The minimal polynomial of six Pauli strings on two qubits

Each site has a spin ½ with Pauli matrices X, Y, Z, and a string is a product of these. Without writing a matrix, find the lowest eigenvalue E₀ of
  (a) H = 4Z₁ − X₂ + Z₂ − 2Z₁Z₂ − 2Y₁Z₂ + 4Y₁Y₂
  (b) H = Z₁ + X₂ − Z₂ − Z₁Z₂ − Y₁Z₂ − Y₁Y₂
  (c) H = 2Z₁ + 2X₂ + Z₂ + Z₁Z₂ − 2Y₁Z₂ + Y₁Y₂

Bounds are rounded outwards (lower ones down, upper ones up). Percentages come from the rounded numbers as printed, and are rounded up.

(a) In H², only commuting pairs leave cross terms:
  2(4Z₁)(−X₂) = −8Z₁X₂
  2(4Z₁)(Z₂) = 8Z₁Z₂
  2(4Z₁)(−2Z₁Z₂) = −16Z₂
  2(Z₂)(−2Z₁Z₂) = −4Z₁
  2(Z₂)(−2Y₁Z₂) = −4Y₁
  2(−2Z₁Z₂)(4Y₁Y₂) = 16X₁X₂
Multiplying on,
  H² = 42 − 8Z₁X₂ + 8Z₁Z₂ − 16Z₂ − 4Z₁ − 4Y₁ + 16X₁X₂
  H³ = −48 + 216Z₁ − 74X₂ + 90Z₂ − 216Z₁Z₂ − 88Y₁Z₂ + 200Y₁Y₂ − 32Z₁Y₂ − 16Y₂ − 16X₁Y₂ − 32X₁Z₂ − 16X₁ − 32X₁X₂ + 32Y₁ + 4Y₁X₂ + 4Z₁X₂
  H⁴ = 2436 − 672Z₁X₂ + 800Z₁Z₂ − 1408Z₂ − 256Y₁Y₂ + 128Y₁Z₂ − 592Z₁ − 336Y₁ + 1344X₁X₂ + 64X₂

Try H⁴ = a + bH + cH² + dH³. Four of the coefficients require
  Z₁Y₂: −32d = 0
  X₂: −b − 74d = 64
  Z₁X₂: −8c + 4d = −672
  constant: a + 42c − 48d = 2436
The only solution is a = −1092, b = −64, c = 84, d = 0, and it fits every string. No lower degree works, so the eigenvalues are exactly the roots of x⁴ − 84x² + 64x + 1092 = (x² + 4x − 42)(x² − 4x − 26). The factor x² + 4x − 42 first vanishes at −2 − √46 ≈ −8.78 and x² − 4x − 26 first vanishes at 2 − √30 ≈ −3.48. The lowest root is −2 − √46 ≈ −8.7823.

Dividing out that root leaves q(x) = x³ + (−2 − √46)x² + (−34 + 4√46)x − 52 + 26√46, with q(E₀) = −736 − 64√46, and the projector on the lowest level is
  q(H)/q(E₀) = (1/4)[1 + (−1/15 − 71√46/690)Z₁ + (1/5 + √46/230)X₂ + (−1/15 − 71√46/690)Z₂ + (5/6 + √46/69)Z₁Z₂ + (−1/10 + 6√46/115)Y₁Z₂ − (2√46/23)Y₁Y₂ + (1/10 − 6√46/115)Z₁X₂ + (−1/5 − √46/230)Y₁ + (2√46/23)X₁X₂ + (4/15 − 8√46/345)Z₁Y₂ + (2/15 − 4√46/345)Y₂ + (2/15 − 4√46/345)X₁Y₂ + (4/15 − 8√46/345)X₁Z₂ + (2/15 − 4√46/345)X₁ + (−1/30 + √46/345)Y₁X₂].
Its trace is 4·(1/4) = 1, the number of ground states, and each coefficient in the bracket is that string's mean over them. As a check, ⟨H⟩ = 4·(−1/15 − 71√46/690) − 1/5 − √46/230 − 1/15 − 71√46/690 − 2·(5/6 + √46/69) − 2·(−1/10 + 6√46/115) + 4·(−2√46/23) = −2 − √46.

(b) The cross terms are
  2(Z₁)(X₂) = 2Z₁X₂
  2(Z₁)(−Z₂) = −2Z₁Z₂
  2(Z₁)(−Z₁Z₂) = −2Z₂
  2(−Z₂)(−Z₁Z₂) = 2Z₁
  2(−Z₂)(−Y₁Z₂) = 2Y₁
  2(−Z₁Z₂)(−Y₁Y₂) = −2X₁X₂
Multiplying on,
  H² = 6 + 2Z₁X₂ − 2Z₁Z₂ − 2Z₂ + 2Z₁ + 2Y₁ − 2X₁X₂
  H³ = 6 + 12Z₁ + 8X₂ − 12Z₂ − 12Z₁Z₂ − 8Y₁Z₂ − 8Y₁Y₂ + 2Z₁Y₂ − 2Y₂ + 2X₁Y₂ − 2X₁Z₂ − 2X₁ − 2X₁X₂ + 2Y₁ + 2Y₁X₂ + 2Z₁X₂
  H⁴ = 60 + 24Z₁X₂ − 32Z₁Z₂ − 32Z₂ − 8Y₁Y₂ − 8Y₁Z₂ + 32Z₁ + 24Y₁ − 24X₁X₂ + 8X₂

Try H⁴ = a + bH + cH² + dH³. Four of the coefficients require
  Z₁Y₂: 2d = 0
  X₂: b + 8d = 8
  Z₁X₂: 2c + 2d = 24
  constant: a + 6c + 6d = 60
The only solution is a = −12, b = 8, c = 12, d = 0, which fits every string and gives x⁴ − 12x² − 8x + 12 = (x² − 2x − 6)(x² + 2x − 2). The factor x² + 2x − 2 first vanishes at −1 − √3 ≈ −2.73 and x² − 2x − 6 first vanishes at 1 − √7 ≈ −1.65. The lowest root is −1 − √3 ≈ −2.7321.

Now q(x) = x³ + (−1 − √3)x² + (−8 + 2√3)x − 6 + 6√3, with q(E₀) = −24, and
  q(H)/q(E₀) = (1/4)[1 − (1/3)Z₁ − (√3/3)X₂ + (1/3)Z₂ + (1/3)Z₁Z₂ + (√3/3)Y₁Z₂ + (√3/3)Y₁Y₂ + (√3/3)Z₁X₂ + (√3/3)Y₁ − (√3/3)X₁X₂ − (1/3)Z₁Y₂ + (1/3)Y₂ − (1/3)X₁Y₂ + (1/3)X₁Z₂ + (1/3)X₁ − (1/3)Y₁X₂].
Its trace is 4·(1/4) = 1. As a check, ⟨H⟩ = −1/3 − √3/3 − 1/3 − 1/3 − √3/3 − √3/3 = −1 − √3.

(c) The cross terms are
  2(2Z₁)(2X₂) = 8Z₁X₂
  2(2Z₁)(Z₂) = 4Z₁Z₂
  2(2Z₁)(Z₁Z₂) = 4Z₂
  2(Z₂)(Z₁Z₂) = 2Z₁
  2(Z₂)(−2Y₁Z₂) = −4Y₁
  2(Z₁Z₂)(Y₁Y₂) = −2X₁X₂
Multiplying on,
  H² = 15 + 8Z₁X₂ + 4Z₁Z₂ + 4Z₂ + 2Z₁ − 4Y₁ − 2X₁X₂
  H³ = 12 + 54Z₁ + 46X₂ + 33Z₂ + 27Z₁Z₂ − 34Y₁Z₂ + 17Y₁Y₂ + 4Z₁Y₂ − 4Y₂ + 16X₁Y₂ + 8X₁Z₂ − 4X₁ − 4X₁X₂ − 8Y₁ − 8Y₁X₂ + 4Z₁X₂
  H⁴ = 345 + 240Z₁X₂ + 136Z₁Z₂ + 136Z₂ + 16Y₁Y₂ − 32Y₁Z₂ + 92Z₁ − 120Y₁ − 60X₁X₂ + 32X₂

Try H⁴ = a + bH + cH² + dH³. Four of the coefficients require
  Z₁Y₂: 4d = 0
  X₂: 2b + 46d = 32
  Z₁X₂: 8c + 4d = 240
  constant: a + 15c + 12d = 345
The only solution is a = −105, b = 16, c = 30, d = 0, which fits every string and gives x⁴ − 30x² − 16x + 105. At x = −4.67 − u, it is u⁴ + 18.68u³ + 100.8534u² + 143.19…u + 1.08…, which has no zero for u ≥ 0, and at x = −4.66 it has the other sign, about −0.34. So the lowest root lies between −4.67 and −4.66.

For comparison, take the state (unnormalized, with Z = 1 on ↑):
  i|↑↑⟩ + (1 + 3i)|↑↓⟩ + (−6 − i)|↓↑⟩ + 7|↓↓⟩ on sites 1 and 2, with ⟨Z₁⟩ = −75/97, ⟨X₂⟩ = −78/97, ⟨Z₂⟩ = −21/97, ⟨Y₁Y₂⟩ = −18/97, ⟨Y₁Z₂⟩ = 54/97, ⟨Z₁Z₂⟩ = 3/97
This gives ⟨H⟩ = 2·(−75/97) + 2·(−78/97) − 21/97 + 3/97 − 2·(54/97) − 18/97 = −450/97 ≤ −4.6391. So −4.67 ≤ E₀ ≤ −4.66, and that state misses at most 0.67% of E₀.